Casimir inequalities for a spin-(½, ½, ½, 5/2) Heisenberg strip with four sites, one square and two hexagons per cell

Each cell n ∈ ℤ has spins aₙ, bₙ, cₙ and dₙ of lengths ½, ½, ½ and 5/2 (ħ = 1), and

H = Σₙ [aₙ·bₙ + bₙ·cₙ + aₙ·dₙ + dₙ·cₙ₊₁ + bₙ·aₙ₊₁ + cₙ·bₙ₊₁].

Bound the ground-state energy per cell, e, in exact rationals by adding angular momenta.

Bounds and percentage ranges are rounded outwards (lower ends down, upper ends up), but a fraction's decimal after ≈ is rounded to the nearest. The gap and percentages come from the printed bounds.

Averaged over n, let x = ⟨aₙ·bₙ + bₙ·cₙ⟩/2, y = ⟨aₙ·dₙ + dₙ·cₙ₊₁⟩/2 and z = ⟨bₙ·aₙ₊₁ + cₙ·bₙ₊₁⟩/2, so that e = 2x + 2y + 2z. A block here is two groups of spins, with one coupling inside each and one between them. The pairs in a group of total length A add up to [A(A + 1) − Σs(s + 1)]/2, and groups of lengths A ≥ B have a scalar product in [−B(A + 1), AB]. A block's lowest level, averaged over its images under the lattice's symmetries, is a linear inequality on the means, and a linear program combines these.

Single bonds give x ≥ −3/4, y ≥ −7/4 and z ≥ −3/4, so e ≥ −3/2 − 7/2 − 3/2 = −13/2 = −6.5.

Blocks of three spins:
- a₁·(b₁ + d₁) ≥ −½×(3 + 1), so x + y ≥ −2 (the last optimum had −5/2).
- b₂·(c₁ + a₃) ≥ −½×(1 + 1), so z ≥ −1/2 (was −3/4).
Then e = 2(x + y) + 2z ≥ −4 − 1 = −5. An optimal point is x = −1/2, y = −3/2, z = −1/2.

Blocks of four spins:
- a₂·(b₁ + b₂ + d₂) ≥ −½×(7/2 + 1), so x + y + z ≥ −9/4 (was −5/2).
Then e = 2(x + y + z) ≥ −9/2 = −4.5. An optimal point is x = −1/4, y = −7/4, z = −1/4. Such blocks of five or six gain nothing in x, y and z alone.

All two-group blocks of up to six among seven consecutive spins (ordered a₁, b₁, c₁, d₁, a₂, …), with 15 unknowns, stay at −9/2.

From above, take products of blocks in which two groups at full length are coupled to their least total spin. The projection theorem gives the moments, and a bond between blocks has their product. Periods of 1 and 2 cells were searched.
- Single spins, repeated every cell: point a₁, c₁ up and b₁, d₁ down. Then x = −1/4, y = −5/4 and z = −1/4, so e ≤ −7/2 = −3.5.
- Pairs, repeated every cell: couple d₁ with c₂ to total spin 2, pointing down, so that ⟨d₁·c₂⟩ = −7/4, ⟨dᶻ₁⟩ = −7/3 and ⟨cᶻ₂⟩ = 1/3; point a₁ up and b₁ down. Then x = (−1/4 − 1/6)/2 = −5/24, y = (−7/6 − 7/4)/2 = −35/24 and z = (−1/4 − 1/6)/2 = −5/24, so e ≤ −15/4 = −3.75.
- Up to five spins, repeated every two cells: couple d₁ with a₁ + c₂ (spin 1) to total spin 3/2, pointing up, so that, for example, ⟨a₁·d₁⟩ = −7/4, ⟨dᶻ₁⟩ = 21/10 and ⟨aᶻ₁⟩ = −3/10; couple b₂ + d₂ + b₃ (spin 7/2) with a₂ + c₃ (spin 1) to total spin 5/2, pointing up, so that, for example, ⟨a₂·d₂⟩ = −45/28, ⟨a₂·b₂⟩ = −9/28, ⟨dᶻ₂⟩ = 225/98, ⟨bᶻ₂⟩ = 45/98 and ⟨aᶻ₂⟩ = −5/14. Then x = (−2×27/196 − 2×9/28)/4 = −45/196, y = (−2×7/4 − 2×45/28)/4 = −47/28 and z = (−2×225/1372 − 2×27/196)/4 = −207/1372, so e ≤ −2825/686 ≈ −4.1181.

Numerically, locally translation-invariant density matrices on 9 spins certify e ≥ −4.461 (2 s for the best cluster tried), and a matrix-product state of bond dimension 32 certifies e ≤ −4.410 (2 s). The gap between the rational bounds −9/2 and −2825/686 is 0.382, about 8.7% of |e| ≈ 4.410. By the numerical bounds, the rational lower bound's own error is 10 to 24% of that gap.

The matrix-product state has x = −0.281, y = −1.645 and z = −0.280 (uncertified).

With coupling J on the z bonds, e = 2x + 2y + 2Jz. The inequalities above give:

J | optimal x, y, z | e ≥
0 to 1 | −1/4, −7/4, −1/4 | −4 − (1/2)J
1 to 4 | −1/4, −3/2, −1/2 | −7/2 − J